Bound states of a network with five attractive vertices and three leads

The wires are AD, BC, DE, DI, EF, EG, FH, FI of length 1; AB, DG of length 2. Half-infinite leads start at A, C and H. A continuous ψ has the energy ∫ψ′² + Σαψ(vertex)², with α = −2 at B, E, G and I; α = −1 at C; α = 0 at A, D and F; α = 1 at H. Count the levels λ = −κ² below the continuum, and bound them.

Bounds on λ and κ are rounded outwards (lower ones down, upper ones up), and for the supersolution κ coth κℓ is rounded down and κ/sinh κℓ up. Percentages and factors come from the printed bounds, and are rounded up.

For given vertex values, named after the vertices, the least energy is approached with ψ linear on the wires and nearly constant on the leads:

3A²/2 − B²/2 + 7D²/2 + E² + 3F² − G²/2 + 2H² − AB − 2AD − 2BC − 2DE − DG − 2DI − 2EF − 2EG − 2FH − 2FI
= 2(H − F/2)² + (3/2)(A − B/3 − 2D/3)² − (2/3)(B + 3C/2 + D/2)² + (3/2)(C + D/3)² + (5/2)(F − 2E/5 − 2I/5)² − (1/2)(G + D + 2E)² + (10/3)(D − 3I/10)² + (13/5)(E − 2I/13)² − (99/130)I².

With three negative squares, there are exactly three negative levels.

Cutting every wire at its midpoint lowers all levels, and forcing ψ = 0 at a vertex's neighbours raises the lowest. Either way, each attractive vertex is left at the centre of a star, whose κ solves one equation.

vertex | cut star | pinned star
B, G | κ[tanh(κ/2) + tanh(κ)] = 2, κ ≤ 1.362 | κ[coth(κ) + coth(2κ)] = 2, κ ≥ 0.742
C | κ[1 + tanh(κ/2)] = 1, κ ≤ 0.739 | unbound: Σ1/ℓ = 1 ≥ 1
E | κ[3 tanh(κ/2)] = 2, κ ≤ 1.223 | unbound: Σ1/ℓ = 3 ≥ 2
I | κ[2 tanh(κ/2)] = 2, κ ≤ 1.544 | unbound: Σ1/ℓ = 2 ≥ 2

So −2.39 ≤ λ₁ ≤ −0.550.

For given vertex values, the least energy plus κ²∫ψ² is a quadratic form. Its matrix Q has the diagonal α + κ×(leads) + Σκ coth κℓ and the off-diagonals −κ/sinh κℓ. At κ = 1.11, (κ coth κℓ, κ/sinh κℓ) is (1.380, 0.821) for ℓ = 1; (1.136, 0.244) for ℓ = 2. Rounded down and applied to (4, 18, 10, 12, 30, 12, 54, 3, 26), Q gives

A: 3.626×4 − 0.244×18 − 0.821×12 = 0.26
B: 0.516×18 − 0.244×4 − 0.821×10 = 0.102
C: 1.490×10 − 0.821×18 = 0.122
D: 5.276×12 − 0.821×(4 + 30 + 26) − 0.244×54 = 0.876
E: 2.140×30 − 0.821×(12 + 12 + 54) = 0.162
F: 4.140×12 − 0.821×(30 + 3 + 26) = 1.241
G: 0.516×54 − 0.244×12 − 0.821×30 = 0.306
H: 3.490×3 − 0.821×12 = 0.618
I: 0.760×26 − 0.821×(12 + 12) = 0.056

Such a positive vector with no negative row (a supersolution) makes Q positive semidefinite, so λ₁ ≥ −1.2321. In general Q has one negative pivot for each level below −κ². Take the pivots from A to I.

At κ = 1.105 they are 3.61, 0.493, 0.110, 4.99, 2.00, 3.79, 0.091, 3.24, 0.011, and at 1.104 the negative one is I's −0.0054, so −1.2211 ≤ λ₁ ≤ −1.2188.
At κ = 1.089 they are 3.57, 0.467, −0.0069, 6.53, 2.00, 3.76, 0.073, 3.19, 0.034, and at 1.088 the negative ones are C's −0.015 and I's −0.13, so −1.1860 ≤ λ₂ ≤ −1.1837.
At κ = 0.765 they are 2.79, −0.015, 55.5, 4.12, 1.36, 2.96, −0.859, 2.72, 0.00059, and at 0.764 the negative ones are B's −0.016, G's −0.86 and I's −0.0011, so −0.5853 ≤ λ₃ ≤ −0.5836.

Against those upper bounds, κ² of the deepest cut stars overstates the binding energies by at most 96%, 57% and a factor of 3.2, and the supersolution, with κ set just above the numerical ground state's, overstates the first by at most 1.1%.

With R the inverse of the zero-energy form's matrix, changing one α by −1/Rᵥᵥ makes that form singular, and a level passes through zero.

vertex | α | Rᵥᵥ | the count becomes
A | 0 | 74/99 | 4 for α < −99/74 ≈ −1.34
B | −2 | 0 | 3 for every α
C | −1 | 68/99 | 4 for α < −167/68 ≈ −2.46
D | 0 | 2/11 | 4 for α < −11/2
E | −2 | 35/99 | 4 for α < −169/35 ≈ −4.83
F | 0 | 2/11 | 4 for α < −11/2
G | −2 | −64/99 | 2 for α ≥ −29/64 ≈ −0.453
H | 1 | 6/11 | 4 for α < −5/6 ≈ −0.833
I | −2 | −130/99 | 2 for α ≥ −161/130 ≈ −1.24